A particle in a convex quadrilateral

The vertices are A(0, 0), B(6, 1), C(3, 2) and D(1, 2). Bound the lowest eigenvalue λ of the continuum −∇² with hard walls.

Bounds are rounded outwards (lower ones down, upper ones up), and mean energies are rounded up. Gaps and errors come from the printed bounds.

Each side has a linear function d that vanishes on it, and a point's distance from it is d/|∇d|.

side | function | length | value at (7/4, 5/4) | length/distance
AB | d₁ = 6y − x | √37 | 23/4 | 148/23
BC | d₂ = 9 − x − 3y | √10 | 7/2 | 20/7
CD | d₃ = 2 − y | 2 | 3/4 | 8/3
DA | d₄ = 2x − y | √5 | 9/4 | 20/9

The area is S = 6.5, the perimeter P = 13.481, and the last column adds up to Q = 14.181. As 2d₁ + 11d₃ + d₄ = 22, the inradius is R ≤ 22/(2√37 + 11 + √5) ≤ 0.8661. With j = 2.4048255… the first zero of J₀, the classical inequalities for convex regions give:

name | inequality | bound
Hersch | λ ≥ (π/2R)² | 3.289
Makai | λ ≥ (πP/4S)² | 2.653
Faber–Krahn | λ ≥ πj²/S | 2.795
Pólya–Szegő | λ ≤ j²Q/2S | 6.309
Pólya | λ ≤ (πP/2S)² | 10.62

Next, |∇ψ|² = (1/10)(∂xψ − 3∂yψ)² + (1/10)(3∂xψ + ∂yψ)². The longest chords in these directions are (11/19)×(1, −3) (between D and (30/19, 5/19)) and (3/2)×(3, 1) (between A and (9/2, 3/2)). On a chord t×v, the squared derivative along v costs at least π²/t², so λ ≥ π²(361/1210 + 2/45) ≥ 3.383.

Barta's bound is the infimum of −∇²φ/φ for a positive φ. With φ = d₁ d₂^0.2 d₃^0.8 d₄^0.5 that ratio is

1.6/d₂² + 0.16/d₃² + 1.25/d₄² + 6.8/(d₁d₂) + 9.6/(d₁d₃) + 8/(d₁d₄) − 0.96/(d₂d₃) − 0.2/(d₂d₄) − 0.8/(d₃d₄).

Exact Bernstein coefficients on 19 triangles show it to be at least 2.96. At (1.7, 1.3), where d = (6.1, 3.4, 0.7, 2.1), it is 2.973. This bound is below Hersch's.

Crouzeix–Raviart elements prove λ₂ ≥ 7.27, so Temple's bound is mean − variance/(7.27 − mean). The trial states are d₁d₂d₃d₄ times a polynomial. The mean energy and variance below belong to the polynomial that is best for Temple, and Rayleigh's upper bound has its own.

degree | terms | mean | variance | Temple | Rayleigh | gap/Rayleigh | time
0 | 1 | 7.166 | 69.6 | no bound | 7.166 | – | 7 ms
1 | 3 | 5.304 | 12.8 | no bound | 5.188 | – | 10 ms
2 | 6 | 4.951 | 8.797 | 1.157 | 4.832 | 76% | 10 ms
4 | 15 | 5.047 | 3.371 | 3.530 | 4.690 | 25% | 20 ms
6 | 28 | 5.280 | 1.991 | 4.279 | 4.675 | 8.5% | 30 ms
8 | 45 | 5.297 | 1.759 | 4.405 | 4.6678 | 5.6% | 60 ms

Lehmann–Goerisch with 641 quintic finite-element functions gives 4.662945 ≤ λ ≤ 4.662949. Measured from the latter, Temple's error at degree 8 is about 53 times Rayleigh's. At C, with 161.6°, ψ grows as r^1.11, but these polynomials as r².